A sum of squares for the transverse-field Ising model on the complete bipartite graph of 3 + 4 sites

Each site has a spin ½ with Pauli matrices X, Y, Z, and a string is a product of these. Enclose the lowest eigenvalue E₀ of
  (a) H = 2Z₁Z₄ + 2Z₁Z₅ + 2Z₁Z₆ + 2Z₁Z₇ + 2Z₂Z₄ + 2Z₂Z₅ + Z₂Z₆ + Z₂Z₇ + Z₃Z₄ + Z₃Z₅ + 2Z₃Z₆ + 2Z₃Z₇ − X₁ − X₂ − X₃ − 3X₄ − 3X₅ − 3X₆ − 3X₇
  (b) H = Z₁Z₄ + Z₁Z₅ + Z₁Z₆ + Z₁Z₇ + Z₂Z₄ + Z₂Z₅ + Z₂Z₆ + Z₂Z₇ + Z₃Z₄ + Z₃Z₅ + Z₃Z₆ + Z₃Z₇ − 3X₁ − 3X₂ − 3X₃ − 4X₄ − 4X₅ − 4X₆ − 4X₇

Bounds are rounded outwards (lower ones down, upper ones up). Unless stated otherwise, percentages come from the rounded numbers as printed.

(a) Giving each term its own lowest eigenvalue, E₀ ≥ −35. The aim is to write the energy as a constant plus squares A†A, whose means cannot be negative. H is unchanged by the site permutations (2 3)(4 6 5 7) and (4 5). Average the ground state over the group that these generate, and write ≃ between operators that then have equal means. Then H ≃ 8Z₁Z₄ + 8Z₂Z₄ + 4Z₂Z₆ − X₁ − 2X₂ − 12X₄. In A†A, two strings with real coefficients leave a cross term only if they commute, and a relative factor i reverses that. Take
  A₁ = 8 + 8Z₁Z₅ − 3X₁ − 4iZ₂Y₅
    A₁†A₁ = 153 + 128Z₁Z₅ − 48X₁ − 64Z₁Z₂X₅ ≃ 153 + 128Z₁Z₄ − 48X₁ − 64Z₁Z₂X₄
  A₂ = 8Z₂Z₄ + X₂ + iZ₁Y₄ − 6iZ₂Y₄ + 4Z₁Z₂ + 3Z₂Z₃
    A₂†A₂ = 127 + 16Z₁Z₂X₄ − 96X₄ + 64Z₁Z₄ + 48Z₃Z₄ − 12Y₂Y₄ − 12Z₁Z₂ + 24Z₁Z₃ ≃ 127 + 16Z₁Z₂X₄ − 96X₄ + 64Z₁Z₄ + 48Z₂Z₆ − 12Y₂Y₄ + 12Z₁Z₂
  A₃ = 4Z₄ + 4Z₂ − iY₂ − 2iY₄
    A₃†A₃ = 37 + 32Z₂Z₄ − 16X₄ − 8X₂ + 4Y₂Y₄
Let W = A₁†A₁ + 4A₂†A₂ + 12A₃†A₃, and compare it with the energy term by term:
operator | coefficient in W | in 48H
Z₁Z₄ | 128 + 4·64 = 384 | 384
Z₂Z₄ | 12·32 = 384 | 384
Z₂Z₆ | 4·48 = 192 | 192
X₁ | −48 | −48
X₂ | 12·(−8) = −96 | −96
X₄ | 4·(−96) + 12·(−16) = −576 | −576
Z₁Z₂X₄ | −64 + 4·16 = 0 | 0
Y₂Y₄ | 4·(−12) + 12·4 = 0 | 0
Z₁Z₂ | 4·12 = 48 | 0
1 | 153 + 4·127 + 12·37 = 1105 | 0
So 48H ≃ W − 1105 − 48Z₁Z₂. As ⟨W⟩ ≥ 0 and no string's mean exceeds 1 in size, E₀ ≥ (−1105 − 48)/48 = −1153/48 ≥ −24.0209.

For an upper bound, take these blocks side by side (unnormalized, with Z = 1 on ↑):
  4|↓↑⟩ + |↓↓⟩ on sites 1 and 4, with ⟨X₁⟩ = 0, ⟨Z₁⟩ = −1, ⟨X₄⟩ = 8/17, ⟨Z₄⟩ = 15/17, ⟨Z₁Z₄⟩ = −15/17
  |↑↑⟩ + 7|↓↑⟩ + 2|↓↓⟩ on sites 2 and 5, with ⟨X₂⟩ = 7/27, ⟨Z₂⟩ = −26/27, ⟨X₅⟩ = 14/27, ⟨Z₅⟩ = 23/27, ⟨Z₂Z₅⟩ = −22/27
  |↑↑⟩ + 7|↓↑⟩ + 2|↓↓⟩ on sites 3 and 6, with ⟨X₃⟩ = 7/27, ⟨Z₃⟩ = −26/27, ⟨X₆⟩ = 14/27, ⟨Z₆⟩ = 23/27, ⟨Z₃Z₆⟩ = −22/27
  4|↑⟩ + |↓⟩ on site 7, with ⟨X₇⟩ = 8/17, ⟨Z₇⟩ = 15/17
A term's mean is the product of its parts' means in the blocks. This gives ⟨H⟩ = 2·(−15/17) + 2·(−1)·(23/27) + 2·(−1)·(23/27) + 2·(−1)·(15/17) + 2·(−26/27)·(15/17) + 2·(−22/27) + (−26/27)·(23/27) + (−26/27)·(15/17) + (−26/27)·(15/17) + (−26/27)·(23/27) + 2·(−22/27) + 2·(−26/27)·(15/17) − 7/27 − 7/27 − 3·(8/17) − 3·(14/27) − 3·(14/27) − 3·(8/17) ≤ −23.3878.

Hence −24.0209 ≤ E₀ ≤ −23.3878, a gap of 2.7% of the trial energy's depth below the spectrum's mean (at 0). Numerically (uncertified) E₀ ≈ −23.6224, so the lower bound has 63% of the slack. Of the unrounded lower bound's slack in the ground state, in shares rounded to add up, the squares in turn hold 30%, 39%, 21%, and the leftover terms 10%.

(b) Term by term, E₀ ≥ −37. H is unchanged by the site permutations (4 5 6 7), (1 2), (1 3) and (4 5). Average the ground state over the group that these generate, and write ≃ between operators that then have equal means. Then H ≃ 12Z₁Z₄ − 9X₁ − 16X₄. Take
  A₁ = 8 − 8X₃ + 2iZ₃Y₆ − 2Z₁Z₃ − Z₂Z₃
    A₁†A₁ = 137 − 128X₃ − 32Z₁Z₃ − 16Z₂Z₃ − 32Y₃Y₆ + 4Z₁Z₂ ≃ 137 − 128X₁ − 44Z₁Z₂ − 32Y₁Y₄
  A₂ = 3Z₁ + 9Z₅ + Z₂ + 2Z₃ − iY₁ − 8iY₅
    A₂†A₂ = 160 + 54Z₁Z₅ + 6Z₁Z₂ + 12Z₁Z₃ − 6X₁ + 18Z₂Z₅ + 36Z₃Z₅ − 144X₅ + 4Z₂Z₃ + 16Y₁Y₅ ≃ 160 + 108Z₁Z₄ + 22Z₁Z₂ − 6X₁ − 144X₄ + 16Y₁Y₄
Let W = A₁†A₁ + 2A₂†A₂:
operator | in W | in 18H
Z₁Z₄ | 2·108 = 216 | 216
X₁ | −128 + 2·(−6) = −140 | −162
X₄ | 2·(−144) = −288 | −288
Z₁Z₂ | −44 + 2·22 = 0 | 0
Y₁Y₄ | −32 + 2·16 = 0 | 0
1 | 137 + 2·160 = 457 | 0
So 18H ≃ W − 457 − 22X₁. Thus E₀ ≥ (−457 − 22)/18 = −479/18 ≥ −26.6112.

For an upper bound, take these blocks side by side:
  4|↑↑↑⟩ + 5|↑↑↓⟩ + 4|↑↓↑⟩ + 4|↑↓↓⟩ + 4|↓↑↑⟩ + 4|↓↑↓⟩ + 5|↓↓↑⟩ + 4|↓↓↓⟩ on sites 1, 3 and 6, with ⟨X₁⟩ = ⟨X₃⟩ = ⟨X₆⟩ = 72/73, ⟨Z₁⟩ = ⟨Z₃⟩ = ⟨Z₆⟩ = 0, ⟨Z₁Z₆⟩ = ⟨Z₃Z₆⟩ = −9/73
  5|↑↑↑⟩ + 6|↑↑↓⟩ + 6|↑↓↑⟩ + 7|↑↓↓⟩ + 7|↓↑↑⟩ + 6|↓↑↓⟩ + 6|↓↓↑⟩ + 5|↓↓↓⟩ on sites 2, 4 and 7, with ⟨X₂⟩ = 71/73, ⟨Z₂⟩ = ⟨Z₄⟩ = ⟨Z₇⟩ = 0, ⟨X₄⟩ = ⟨X₇⟩ = 72/73, ⟨Z₂Z₄⟩ = ⟨Z₂Z₇⟩ = −12/73
  |↑⟩ + |↓⟩ on site 5, with ⟨X₅⟩ = 1, ⟨Z₅⟩ = 0
This gives ⟨H⟩ = −9/73 − 12/73 − 12/73 − 9/73 − 3·(72/73) − 3·(71/73) − 3·(72/73) − 4·(72/73) − 4 − 4·(72/73) − 4·(72/73) = −1843/73 ≤ −25.2465.

Hence −26.6112 ≤ E₀ ≤ −25.2465, a gap of 5.4% of the trial energy's depth below the spectrum's mean (at 0). Numerically E₀ ≈ −26.0303, so the upper bound has 57% of the slack. The squares hold 57%, 28%, and the leftover terms 15%.